Three strictly correlated electrons in a nanocrystal of 9 cubes

In continuous space, the density ρ is constant on unit cubes, listed with their lowest corners: A (1,1,0) 0.1, B (1,2,0) 0.2, C (0,1,1) 0.6, D (1,1,1) 0.5, E (0,0,2) 0.1, F (0,1,2) 0.2, G (1,1,2) 0.5, H (0,2,2) 0.2, J (1,2,2) 0.6. Pairs at distance d repel with w = 1/d. V is the least mean repulsion of any plan, a joint distribution of the 3 positions with density ρ.

Bounds on V are rounded outwards (lower ones down, upper ones up). Gaps come from the printed numbers.

With ∫rρ = (3.4, 5.4, 5.8) and ∫r²ρ = 28.40, the mean d² of a pair is at most (28.40 − 74.36/3) ≈ 3.61, which would need a fixed centre of mass. As w is falling and convex in d², V ≥ 1.578.

A plan on cell centres becomes a continuous one, with the same distances, when all particles slide together across their cells. This one gives V ≤ 2.003:
probability | cells | d² | repulsion, rounded
0.1 | AGH | 4, 6, 2 | 0.500 + 0.408 + 0.707 = 1.615
0.2 | BCG | 3, 5, 2 | 0.577 + 0.447 + 0.707 = 1.731
0.2 | CDJ | 1, 3, 2 | 1.000 + 0.577 + 0.707 = 2.284
0.1 | CGH | 2, 2, 2 | 0.707 + 0.707 + 0.707 = 2.121
0.1 | CGJ | 2, 3, 1 | 0.707 + 0.577 + 1.000 = 2.284
0.1 | DEJ | 3, 2, 5 | 0.577 + 0.707 + 0.447 = 1.731
0.2 | DFJ | 2, 2, 2 | 0.707 + 0.707 + 0.707 = 2.121

For a lower bound, take any plan and round each coordinate up or down at random, independently and without bias, to a mesh of spacing h. That adds a variance of h²/6 on average, so if w″ ≤ κ the repulsion rises by at most κh²/6 for each pair and axis, or 3κh²/2 in all. Lowering 1/d to (3c² − d²)/(2c³) for d < c makes κ = 2/c³. Whatever the plan, each cell's weight goes equally to its corners, giving node occupations m. So for any potential u on the nodes, the rounded plan costs at least the mesh bound, Σmu + min(repulsion − Σu), minimized over all their configurations. For h = 1 and c = 2.1, with an optimal u rounded:
y = 1, z = 0, x = 1, 2: m = 0.0125, 0.0125; u = 0.087, 0.009
y = 2, z = 0, x = 1, 2: m = 0.0375, 0.0375; u = 0.155, 0.087
y = 3, z = 0, x = 1, 2: m = 0.025, 0.025; u = 0.059, 0
y = 1, z = 1, x = 0, 1, 2: m = 0.075, 0.15, 0.075; u = 0.212, 0.377, 0.284
y = 2, z = 1, x = 0, 1, 2: m = 0.075, 0.175, 0.1; u = 0.287, 0.467, 0.374
y = 3, z = 1, x = 1, 2: m = 0.025, 0.025; u = 0.284, 0.206
y = 0, z = 2, x = 0, 1: m = 0.0125, 0.0125; u = 0.065, 0.189
y = 1, z = 2, x = 0, 1, 2: m = 0.1125, 0.2375, 0.125; u = 0.318, 0.501, 0.405
y = 2, z = 2, x = 0, 1, 2: m = 0.125, 0.325, 0.2; u = 0.396, 0.621, 0.495
y = 3, z = 2, x = 0, 1, 2: m = 0.025, 0.1, 0.075; u = 0.225, 0.39, 0.312
y = 0, z = 3, x = 0, 1: m = 0.0125, 0.0125; u = 0.006, 0.087
y = 1, z = 3, x = 0, 1, 2: m = 0.0375, 0.1, 0.0625; u = 0.181, 0.346, 0.253
y = 2, z = 3, x = 0, 1, 2: m = 0.05, 0.1875, 0.1375; u = 0.256, 0.436, 0.343
y = 3, z = 3, x = 0, 1, 2: m = 0.025, 0.1, 0.075; u = 0.139, 0.253, 0.175
Rounded down, Σmu is 1.1272 and the minimum is 0.2796, with particles at (2, 1, 1), (0, 2, 2) and (2, 2, 3).

Finer meshes, with upper bounds from sliding plans across cells of side h (the best of which stands for V in gap/V), give
h | nodes | c | mesh bound | 3κh²/2, rounded up | V ≥ | V ≤ | gap/V | time
1 | 36 | 2.1 | 1.406 | 0.324 | 1.082 | 2.003 | 53% | 0.04 s
1/2 | 159 | 1.8 | 1.590 | 0.129 | 1.461 | 1.771 | 18% | 0.5 s
1/3 | 424 | 1.7 | 1.637 | 0.068 | 1.569 | 1.736 | 9.6% | 7 s
None of these lower bounds beats the first one, from the moments.

Averages over the finest plan (uncertified):
one electron in | the others' centre | nearest neighbour
A, around (1.5, 1.5, 0.5) | (1.1, 1.8, 2.4) | 1.8
B, around (1.5, 2.5, 0.5) | (1.0, 1.6, 2.2) | 1.9
C, around (0.5, 1.5, 1.5) | (1.4, 2.0, 2.1) | 1.5
D, around (1.5, 1.5, 1.5) | (0.9, 1.9, 2.2) | 1.5
E, around (0.5, 0.5, 2.5) | (1.4, 2.1, 1.9) | 1.7
F, around (0.5, 1.5, 2.5) | (1.5, 1.9, 1.7) | 1.5
G, around (1.5, 1.5, 2.5) | (1.0, 2.0, 1.6) | 1.5
H, around (0.5, 2.5, 2.5) | (1.3, 1.5, 1.8) | 1.6
J, around (1.5, 2.5, 2.5) | (1.0, 1.5, 1.7) | 1.6